A two-dimensional acceptor with heavy–light hole mixing

In effective atomic units H = ½p² + 0.1[(p_x² − p_y²)σ_x + 2p_xp_yσ_y] − 0.1σ_z − 1/r, with Pauli matrices σ for the two hole subbands. Enclose E, the lowest level with F_z = L_z + σ_z = 0, in the 2D continuum.

Bounds are rounded outwards (lower ones down, upper ones up), and each ε up to which W ≥ 0 is proved is rounded down. Gaps and percentages come from the printed numbers.

The bands' inverse masses are 0.8 and 1.2. At p = 0 the states σ_z = 1, −1 have energies −0.1 and 0.1, so the lowest edge is E₀ = −0.1. The kinetic energy is ½p·Gp for a 4×4 matrix G, whose symmetric choice has eigenvalues 0.6, 1 (×2) and 1.4. The momenta commute, so 0.2iε_abσ_z can be added to G_ab for free, which makes them 0.8 (×3) and 1.6.

The kinetic energy is at least 0.4p², and the sector's lowest Coulomb level has n = 3/2, so E ≥ −1/(2·0.8·1.5²) − 0.1 ≥ −0.3778. From above, the trial function r e^(−λr) with n, m, spin = 3/2, −1, ↑ has ⟨H⟩ = 0.5λ² − (2/3)λ − 0.1, and λ = 0.67 gives E ≤ −0.3222.

To prove E ≥ ε, show that H − ε has no negative eigenvalue. For a share t of the kinetic energy, write H − ε = [t(p² + λ²)/2 − 1/r] + W. The bracket is diagonal in the Sturmians, which are Coulomb functions with the common exponent λ and ⟨1/r⟩ = 1. Its entries are tλn − 1, with n = radial nodes + |m| + ½, so only the first few are negative. W is a sum of squares ‖Xψ‖². Projecting each Xψ on a few Sturmians can only lower it, and leaves a finite matrix (Bazley–Fox).

Take t = 0.79, λ = 0.85 and ε = −0.3854, so that W = ½p·(G − 0.79)p + diag(0.0000125, 0.2000125). Drop the last term, which is positive. Let c₁ to c₈ be ψ's coefficients on (n, m, spin) = (3/2, 1, ↓), (3/2, −1, ↑), (5/2, 1, ↓), (5/2, −1, ↑), (7/2, 1, ↓), (7/2, −1, ↑), (9/2, 1, ↓), (9/2, −1, ↑). The bracket is nonnegative on all others, and on these it gives
  0.00725c₁² + 0.00725c₂² + 0.67875c₃² + 0.67875c₄² + 1.35025c₅² + 1.35025c₆² + 2.02175c₇² + 2.02175c₈².
Projected on n ≤ 7/2, the term in p·(G − t)p adds
  0.1337(c₁ + 0.9539c₂ + 0.5737c₃ + 0.5507c₄ − 0.009087c₅ − 0.005027c₇)²
  + 0.01204(c₂ + 0.03888c₃ + 0.5366c₄ + 0.09622c₅ − 0.1009c₆ + 0.05324c₇ − 0.05581c₈)²
  + 0.1773(c₃ + 0.9587c₄ + 0.6956c₅ + 0.6781c₆ − 0.008905c₇ + 1.473e-4 c₈)²
  + 0.01435(c₄ + 0.1385c₅ + (39√2/98)c₆ + 0.1073c₇ − (√30/49)c₈)²
  + 0.2192(c₅ + 0.9709c₆ + (√15/5)c₇ + 0.7521c₈)²
  + 0.01256(c₆ + (√15/5)c₈)²
  + 0.08713(c₇ + (40/41)c₈)²
  + 0.004198(c₈)².
The sum has the diagonal 0.141, 0.141, 0.900, 0.900, 1.66, 1.66, 2.24, 2.24. Eliminating c₈ down to c₁ gives the pivots 2.24, 2.22, 1.63, 1.59, 0.885, 0.841, 0.130, 0.025. With no negative pivots, E ≥ −0.3854.

Now every square is projected on n ≤ N + 1. The upper bound is Rayleigh–Ritz's on n ≤ N, with its own λ, and both are checked in interval arithmetic.
N | functions | λ | t | lower | upper | gap/binding | seconds, given λ
3/2 | 2 | 0.75 | 0.799 | −0.33828 | −0.3334 | 0.020 | 0.05
5/2 | 4 | 0.75 | 0.799 | −0.338206 | −0.33806 | 6.1e-4 | 0.06
7/2 | 6 | 0.75 | 0.799 | −0.3381966 | −0.3381891 | 3.1e-5 | 0.08
11/2 | 10 | 0.75 | 0.799 | −0.3381929 | −0.33819142 | 6.2e-6 | 0.08
15/2 | 14 | 0.75 | 0.799 | −0.33819197 | −0.33819142 | 2.3e-6 | 0.06
21/2 | 20 | 0.75 | 0.799 | −0.33819161 | −0.33819142 | 8.0e-7 | 0.06
The binding energy obeys 0.23819142 ≤ E₀ − E ≤ 0.23819161, and relative gaps use its lower end. The earlier lower bounds fall short of the best upper one by 17% (heaviest mass) and 20% (the worked projection).

At N = 7/2 and λ = 0.75, a small t leaves more Sturmians with tλn < 1, and a large t makes W ≥ 0 fail sooner:
t | 1/(tλ) | W ≥ 0 is proved up to ε = | lower
0.08 | 16.7 | −0.1225 | none found
0.2 | 6.67 | −0.1563 | none found
0.4 | 3.33 | −0.2125 | −0.3416
0.79 | 1.69 | −0.3222 | −0.338243
0.799 | 1.67 | −0.3248 | −0.3381966

The best Ritz function's moments (uncertified), with the first trial's in brackets, are ⟨1/r⟩ ≈ 0.500 (0.447), ⟨r⟩ ≈ 2.70 (2.99), ⟨p²⟩ ≈ 0.569 (0.449) and ⟨σ_z⟩ ≈ 0.880 (1.00).

Other levels, bounded the same way:
sector | level | lower | upper | level − E ≥ | ≤
F_z = 1 | 1 | −2.16488 | −2.16472 | −1.82669 | −1.82652
F_z = 2 | 1 | −0.32854 | −0.32851 | 0.00965 | 0.00969
F_z = −1 | 1 | −1.96912 | −1.96897 | −1.63093 | −1.63077

Varying the coefficient of −σ_z:
coefficient of −σ_z | E₀ | binding at least | at most
0 | 0 | 0.27777 | 0.27778
0.05 | −0.05 | 0.24790 | 0.24791
0.1 | −0.1 | 0.23819 | 0.23820
0.2 | −0.2 | 0.23148 | 0.23149
0.4 | −0.4 | 0.22742 | 0.22743